Bose–Hubbard model on the diamond lattice at filling 1/4

Each site of the infinite diamond lattice holds any number of bosons, n = b†b. A site has 4 neighbours.
H = −Σ_⟨ij⟩ K_ij + Σ u_i, with K_ij = b_i†b_j + h.c. and u = 2n(n − 1).
Bound e, the lowest energy per site at mean density ⟨n⟩ = 1/4.

Bounds and percentage ranges are rounded outwards (lower ends down, upper ends up). Gaps and other percentages come from the printed numbers.

Anderson's bound writes H as a sum of overlapping cluster Hamiltonians h, each at least its lowest level. A chemical potential handles the density: replacing u by v = u + 4n shifts e by 1. Each h conserves N = Σ n, so small N can be diagonalized (levels at or near the minimum are rounded down, to certified floors). For the tail of large N, h is bounded by a sum of one-site floors, since ±K_ij ≤ n_i + n_j.
A bond has h = −K₁₂ + ¼(v₁ + v₂). On |1, 1⟩, |2, 0⟩ (symmetrized) it is [2, −2; −2, 3]. For N = 0…2 the lowest levels are 0, −0.0001, 0.438. For whole n the floor is 0.5n² − 0.5n ≥ 0 on each end, so h ≥ 0 for all N. So e ≥ −1 + 2 × (−0.0001) ≥ −1.001.

For the star of bonds around a site, let h be 0.49u + 1.81n at the centre, plus the mean of 0.51u + 1.61n − 2K over its 4 neighbours. For N = 0…6 the lowest levels are 0, −0.1166, −0.1163, −0.009, 0.207, 0.536, 0.983. For whole n the floor is 0.98n² − 1.17n ≥ 0.3n − 0.49 on the centre and 0.255n² − 0.3525n ≥ 0.3n − 0.3975 on each of 4 tips, so h ≥ 0.3N − 2.08, which is at least 0.02 from N = 7 on. The stars add up to H with u replaced by u + 3.42n, so e ≥ −0.855 − 0.1166 ≥ −0.972.

Trial states bound e from above. The best Gutzwiller product of one-site states that was found has probabilities P(0), P(1), … ≈ 0.765, 0.221, 0.014, <0.001, … with |⟨b⟩| = 0.49. From its unrounded amplitudes, on-site energy 0.0593 and hopping −0.9736 give e ≤ −0.914. Products of clusters of 2 sites, holding 1/4 of the bonds, give −0.915. Those of 4 sites, holding 3/8 of the bonds, give −0.916.

In the table, a cluster's bonds first have equal weights within a class, each with its share of its ends. Then each u, n and bond gets its own weight. The chemical potential is optimized for every entry. Sectors up to the listed N are certified one by one, on symmetric states, which hold the lowest level by Perron–Frobenius. A double star is a bond and every bond that touches it. Gaps from the reweighted bounds to −0.916 are relative to T = 0.973, the size of the hopping energy in the cluster product.
clusters | sites | N ≤ | states in the largest sector | e ≥ (equal) | e ≥ (reweighted) | gap | seconds
bonds | 2 | 24 | 13 | −1.001 | −1.001 | 8.7% | 0.05
stars | 5 | 6 | 27 | −0.973 | −0.972 | 5.8% | 0.05
hexagons | 6 | 7 | 76 | −0.964 | −0.964 | 4.9% | 0.04
double stars | 8 | 10 | 943 | −0.961 | −0.958 | 4.3% | 0.4

Once averaged over the lattice's symmetries, a state has the same ⟨n⟩, ⟨u⟩ and ⟨K⟩ throughout each class, and reweighting exploits that. The optimum of the equally weighted double stars has these uncertified averages:
part | averages | its best share of the class's u or K
α: 2 sites of degree 4 | ⟨n⟩ = 0.25, ⟨u⟩ = 0.027 | 0.69
β: 6 sites of degree 1 | ⟨n⟩ = 0.25, ⟨u⟩ = 0.022 | 0.31
1 bond α–α | ⟨K⟩ = 0.47 | 0.31
6 bonds α–β | ⟨K⟩ = 0.50 | 0.69
After reweighting, ⟨u⟩ = 0.029 on sites and ⟨K⟩ = 0.49 on bonds. Leaving the weights of n, of u or of the bonds unoptimized gives −0.959, −0.958 or −0.960. With all weights free, also making equivalent sites agree on every P(n) up to n = 4 adds nothing visible. At the reweighted optimum (−0.958) the 8-site cluster has N = 2, and P(n) ≈ 0.757, 0.236, 0.007, <0.001, … on a site of degree 4, against 0.764, 0.223, 0.013, <0.001, … in the cluster product. Thus −0.958 ≤ e ≤ −0.916, and the Gutzwiller bound is too high by 0.20% to 4.6% of T.

With the hopping scaled by s, using reweighted double stars:
s | e ≥ | Gutzwiller e ≤ | its largest |⟨b⟩|
1/4 | −0.229 | −0.206 | 0.47
1/2 | −0.468 | −0.434 | 0.48
3/4 | −0.712 | −0.672 | 0.49
5/4 | −1.205 | −1.158 | 0.50
3/2 | −1.452 | −1.404 | 0.50
2 | −1.949 | −1.898 | 0.50
As e is concave in s, the true hopping energy at s = 1 is at least (−1.949 + 0.916)/1 = −1.033 and at most (−0.916 + 0.229)/0.75 = −0.916.